The Neumann gap of a polyomino of 23 squares

· · · · A · ·
· · · · B · ·
· C D E F G ·
H I J K L M N
O P Q R S T ·
U · · V · · ·
· · · W · · ·

With ∂ψ/∂n = 0 on the boundary of these 23 unit squares, the continuum −∇² has λ₁ = 0. Bound λ₂. Where is its eigenfunction steepest?

Bounds are rounded outwards (lower ones down, upper ones up). Widths come from the printed bounds.

Let m be the mean of ψ on a square. Over adjacent pairs, Σ(m − m′)² ≤ ∫|∇ψ|², and the variance within the squares is at most ∫|∇ψ|²/π². Adding the variances between and within them gives 1/λ₂ ≤ 1/a + 1/π², where a is the gap of the squares' graph Laplacian.

Dropping CI, DJ, FL, GM, OP, PQ, QR, RS and ST leaves a tree. Join every pair of squares by its path. By Cauchy–Schwarz, 23/a is at most the largest total length of the paths through one link.

link | smaller side | sizes | each side's summed distances to it | total length
JK | HIJOPQU | 7, 16 | 13, 35 | 7×16 + 16×13 + 7×35 = 565
EK | ABCDEFG | 7, 16 | 11, 37 | 7×16 + 16×11 + 7×37 = 547
IJ | HIOPU | 5, 18 | 7, 52 | 5×18 + 18×7 + 5×52 = 476
KL | LMNST | 5, 18 | 6, 44 | 5×18 + 18×6 + 5×44 = 418
EF | ABFG | 4, 19 | 4, 56 | 4×19 + 19×4 + 4×56 = 376
HI | HOU | 3, 20 | 3, 71 | 3×20 + 20×3 + 3×71 = 333
LM | MNT | 3, 20 | 2, 63 | 3×20 + 20×2 + 3×63 = 289
KR | RVW | 3, 20 | 3, 49 | 3×20 + 20×3 + 3×49 = 267
HO | OU | 2, 21 | 1, 91 | 2×21 + 21×1 + 2×91 = 245
BF | AB | 2, 21 | 1, 76 | 2×21 + 21×1 + 2×76 = 215
RV | VW | 2, 21 | 1, 69 | 2×21 + 21×1 + 2×69 = 201
DE | CD | 2, 21 | 1, 61 | 2×21 + 21×1 + 2×61 = 185
OU | U | 1, 22 | 0, 112 | 22 + 112 = 134
AB | A | 1, 22 | 0, 97 | 22 + 97 = 119
VW | W | 1, 22 | 0, 90 | 22 + 90 = 112
MN | N | 1, 22 | 0, 84 | 22 + 84 = 106
MT | T | 1, 22 | 0, 84 | 22 + 84 = 106
CD | C | 1, 22 | 0, 82 | 22 + 82 = 104
FG | G | 1, 22 | 0, 78 | 22 + 78 = 100
IP | P | 1, 22 | 0, 76 | 22 + 76 = 98
LS | S | 1, 22 | 0, 67 | 22 + 67 = 89
JQ | Q | 1, 22 | 0, 63 | 22 + 63 = 85

So a ≥ 23/565 and λ₂ ≥ 0.0405. The full Laplacian has the diagonal (1, 2, 2, 3, 3, 4, 2, 2, 4, 4, 4, 4, 4, 1, 3, 3, 3, 4, 3, 2, 1, 2, 1). With 0.184 taken off it, the pivots are 0.816, 0.591, 1.82, 2.27, 2.37, 1.70, 1.23, 1.82, 2.55, 2.59, 2.56, 2.07, 1.67, 0.217, 2.04, 1.10, −0.952, 11.8, 4.07, 1.88, 0.0043, 1.57, 0.180. Only Q's is negative, so a > 0.184 and λ₂ ≥ 0.180. From above, try a bilinear ψ with these corner values:

  ·   ·   ·   · −19 −19   ·   ·
  ·   ·   ·   · −17 −17   ·   ·
  ·  11   8   1 −10 −13 −13   ·
 18  14   9   2  −6 −11 −14 −15
 19  16  10   3  −4 −10 −13 −15
 22  19  11   2  −3  −9 −11   ·
 23  23   ·  −1   0   ·   ·   ·
  ·   ·   ·  −1  −1   ·   ·   ·

Summed from A to W, ∫|∇ψ|² = (24 + 204 + 124 + 300 + 588 + 154 + 24 + 88 + 196 + 300 + 352 + 196 + 60 + 16 + 108 + 322 + 388 + 220 + 222 + 52 + 60 + 60 + 4)/6 = 677, ∫ψ² = (11676 + 7410 + 4030 + 1050 + 672 + 3676 + 5862 + 10144 + 5500 + 1446 + 232 + 2260 + 5214 + 7318 + 13050 + 7216 + 1714 + 118 + 1632 + 4186 + 17058 + 30 + 22)/36 = 9293/3 and ∫ψ = −3/4. Without its mean, ψ gives λ₂ ≤ 0.219. On triangles of diameter h, Crouzeix–Raviart elements with Liu's correction, and conforming linear ones, give these lower and upper bounds:

h | edges | lower | upper | width/upper | time
1 | 153 | 0.192 | 0.218 | 12% | 10 ms
1/2 | 582 | 0.1999 | 0.2096 | 4.6% | 30 ms
1/4 | 2268 | 0.2027 | 0.2065 | 1.8% | 70 ms
1/8 | 8952 | 0.2038 | 0.2053 | 0.73% | 0.5 s (also bounding λ₃ to λ₆)

As the last mesh also gives λ₃ ≥ 0.328, the level is simple. An accurate trial state spends these percentages of its kinetic energy in each square, uncertified:

 ·  ·  ·  ·  1  ·  ·
 ·  ·  ·  ·  5  ·  ·
 ·  3  7 11  6  1  ·
 2  6  8  8  5  2  1
 3  8  9  6  5  1  ·
 1  ·  ·  1  ·  ·  ·
 ·  ·  · <1  ·  ·  ·

E, J and Q take 28% of it, on 13% of the area.